Rydberg blockade on an 18-site fragment of the face-centred cubic lattice, at detuning Δ = 1

Among 18 atoms, the blockaded pairs are the path 14–15–…–18, 1–2, 1–4, 1–5, 1–6, 2–3, 2–5, 2–6, 3–6, 4–5, 4–8, 5–6, 5–9, 7–8, 7–10, 7–11, 7–13, 8–10, 8–12, 8–13, 9–14, 9–15, 10–12, 10–13, 11–13, 12–14, 14–16, 14–17, 15–17, 16–18. No such pair may be doubly excited. In units of half the Rabi frequency, H = −Σ σˣᵢ − Δk on the allowed configurations, where k counts excited atoms and Δ = 1. Bound the lowest energy E₀.

Bounds, including those on Hψ/ψ, ⟨k⟩ and the cliques' levels, are rounded outwards (lower ones down, upper ones up). Widths come from the printed bounds.

Keeping the blockade only inside the cliques {1,4,5}, {2,3,6}, {7,11,13}, {8,10,12}, {9,14,15}, {16,17,18} enlarges the space, which can only lower the energy. Each clique is then a superatom whose drive grows as √size, with lowest level −(1 + √(1 + 4×3))/2 > −2.303, so E₀ ≥ −6×2.303 = −13.818.

Off-diagonal elements are ≤ 0, so E₀ ≥ min Hψ/ψ for any ψ > 0 (Barta). The N(k) configurations with k excitations leave at most F(k) atoms free to be excited. Take ψ = 0.77ᵏ. Then Hψ/ψ (last column) is lowest for an excited set that leaves the most free:
k | N | such a set | its free atoms | F | −k/0.77 − k − 0.77F ≥
0 | 1 | {} | {1…18} | 18 | −13.86
1 | 18 | {3} | {1,4,5,7…18} | 15 | −13.85
2 | 120 | {1,3} | {7…18} | 12 | −13.84
3 | 366 | {1,3,9} | {7,8,10,11,12,13,16,17,18} | 9 | −13.83
4 | 519 | {1,3,8,11} | {9,14…18} | 6 | −13.82
5 | 336 | {1,3,7,9,12} | {16,17,18} | 3 | −13.81
6 | 80 | {1,3,7,9,12,16} | {} | 0 | −13.8
So this ψ gives E₀ ≥ −13.86. From above, ψ = 0.85ᵏ weights the rows by N×0.7225ᵏ ≈ 1, 13.0, 62.6, 138, 141, 66.1, 11.4. The unrounded weights give ⟨k⟩ ≥ 3.4985, so E₀ ≤ −(1 + 2/0.85)⟨k⟩ ≤ −11.73.

Now let ψ be any function of k. Barta gives E₀ ≥ −13.82 if every ratio r(k) = ψ(k+1)/ψ(k) has F(k)r(k) ≤ 13.82 − k − k/r(k−1). Rounding each down:
  r(0) = 13.82/18 → 0.7677
  r(1) = (13.82 − 1 − 1/0.7677)/15 → 0.7678
  r(2) = (13.82 − 2 − 2/0.7678)/12 → 0.7679
  r(3) = (13.82 − 3 − 3/0.7679)/9 → 0.7681
  r(4) = (13.82 − 4 − 4/0.7681)/6 → 0.7687
  r(5) = (13.82 − 5 − 5/0.7687)/3 → 0.7718
and finally 13.82 − 6 − 6/0.7718 ≈ 0.046 ≥ 0. This is a tridiagonal eigenproblem with squared off-diagonals (k+1)F(k) = 18, 30, 36, 36, 30, 18. Rayleigh's upper bound replaces F(k) by its mean (k+1)N(k+1)/N(k), giving 18, 2²×120/18 ≈ 26.7, 3²×366/120 ≈ 27.5, 4²×519/366 ≈ 22.7, 5²×336/519 ≈ 16.2, 6²×80/336 ≈ 8.57.

Or each excited atom brings its own factor:
atoms | neighbours | factor | true occupation ≈
3, 11, 18 | 3: {2,6} | 0.94 | 0.38
4, 9, 12 | 4: {1,5,8} | 0.94 | 0.45
1, 10, 15 | 1: {2,4,5,6} | 0.67 | 0.14
2, 6, 7, 13, 16, 17 | 2: {1,3,5,6} | 0.67 | 0.13
5, 8, 14 | 5: {1,2,4,6,9} | 0.67 | 0.04
Of the 1440 configurations, none is worse than the first of these three:
  none excited, all free: −12×0.67 − 6×0.94 ≥ −13.680
  {1,3} excited, {7…18} free: −2 − 1/0.67 − 1/0.94 − 8×0.67 − 4×0.94 ≥ −13.677
  {1,3,8,11} excited, {9,14…18} free: −4 − 2/0.67 − 2/0.94 − 2×0.94 − 4×0.67 ≥ −13.673
So E₀ ≥ −13.680, against −13.86 with one factor.

Barta's and Rayleigh's bounds, each optimized separately, with parameters counted after symmetry and widths relative to the 6.3233 that driving provably gains below −6:
  ψ(k), from the two tridiagonal eigenvalues (6 parameters): [−13.8167, −11.7805], 32%
  a factor per excited atom (5 parameters): [−13.6730, −12.2370], 23%
  × a function of k (10 parameters): [−13.4861, −12.2423], 20%
  × a factor per free atom (14 parameters, 0.1 s): [−12.6676, −12.3133], 5.6%
  × second-neighbour pair factors (19 parameters, 0.1 s): [−12.6126, −12.3145], 4.7%
  eigenvector (all 1440 configurations): [−12.3234, −12.3233]

Elsewhere ψ(k) gives [−3.88, −3.65] at Δ = −4, [−10.40, −8.86] at Δ = 0, [−18.01, −15.80] at Δ = 2 and [−120.90, −120.42] at Δ = 20. For large Δ the ends approach −6Δ − 18/Δ and −6Δ − 8.57/Δ.